Free energy of the three-state Potts antiferromagnet in a field on the square lattice

The infinite square lattice has a site at each integer (x,y). Bonds join sites that differ by (1,0) or (0,1). Each site has a colour a, b or c. δᵢⱼ is 1 for equal colours, uᵢ is 1 for colour a, and both are otherwise 0. The Boltzmann weight has a factor (1/6)^δᵢⱼ for each bond and (3/2)^uᵢ for each site. Bound κ = lim Z^(1/N), where Z sums these weights on a rectangle of N sites with free boundaries. The free energy per site is −kT ln κ.

Bounds are rounded outwards (lower ones down, upper ones up). Gaps and percentages come from the printed numbers.

Let λₙ and μₙ be the growth factors of Z per row on an open strip and on a cylinder, with rows of n sites. Building Z column by column instead uses a matrix S that is symmetric, because the weights are mirror symmetric. Rayleigh's principle for S, with half of a strip as trial vector, gives κ^(n−m) ≥ λₙ/λₘ for odd m < n, and tr Sⁿ gives κⁿ ≤ μₙ for even n (Calkin–Wilf).

Each growth factor is the top eigenvalue of a transfer matrix T. Rows equivalent under spatial symmetry or exchanging b with c form one class. Entry (i, j) sums the weights of all rows of class j that can follow one of class i.

Strip of 1, on a, b: 12T = [3 24; 18 14], so λ₁ = 5/2 ≈ 2.5000.
Strip of 2, on aa, ab, bb, bc: 864T = [9 864 288 1728; 54 2844 168 1008; 324 3024 148 288; 324 3024 48 888] maps (38, 53, 48, 55) to (154998, 216288, 195528, 223728), so 223728/55 ≤ 864λ₂ ≤ 216288/53. Numerically, λ₂ ≈ 4.7192.
Cylinder of 2, joined both ways round, on aa, ab, bb, bc: 5184T = [9 5184 288 10368; 54 17064 168 6048; 324 18144 148 1728; 324 18144 48 5328] maps (31, 45, 39, 46) to (721719, 1054314, 911784, 1073484), so 721719/31 ≤ 5184μ₂ ≤ 1054314/45. Numerically, μ₂ ≈ 4.5148.

Each eigenvalue lies between a Rayleigh quotient and the largest ratio (Tv)ᵢ/vᵢ of a positive vector (Collatz–Wielandt), and what follows uses those enclosures unrounded, or the exact values. The table takes the best m, and gives the least gap so far in ln κ over the estimated entropy, Δ ≈ 0.63 per site.
n | m | κ ≥ | κ ≤ | gap/Δ | time
2 | 1 | 1.8876 | 2.1249 | 19% | <0.01 s
3 | 1 | 1.8928 | – | 18% | <0.01 s
4 | 3 | 1.9010 | 1.9452 | 3.6% | <0.01 s
5 | 3 | 1.9017 | – | 3.6% | <0.01 s
6 | 5 | 1.9031 | 1.9193 | 1.3% | 0.01 s
7 | 5 | 1.9033 | – | 1.3% | 0.01 s
8 | 7 | 1.9037 | 1.9118 | 0.67% | 0.1 s
9 | 7 | 1.9038 | – | 0.67% | 0.1 s
10 | 9 | 1.9040 | 1.9087 | 0.39% | 1 s
11 | 9 | 1.9041 | – | 0.38% | 1 s
12 | 11 | 1.9042 | 1.9072 | 0.25% | 15 s

Parity matters here: μ₃^(1/3) = 1.768 is below κ.

Altogether 0.6440 ≤ ln κ ≤ 0.6457. Averaging each interaction independently, like Pauling, gives κ ≈ 7/2 × (209/294)² = 1.7687, whose logarithm lies 12% of Δ below the lower bound.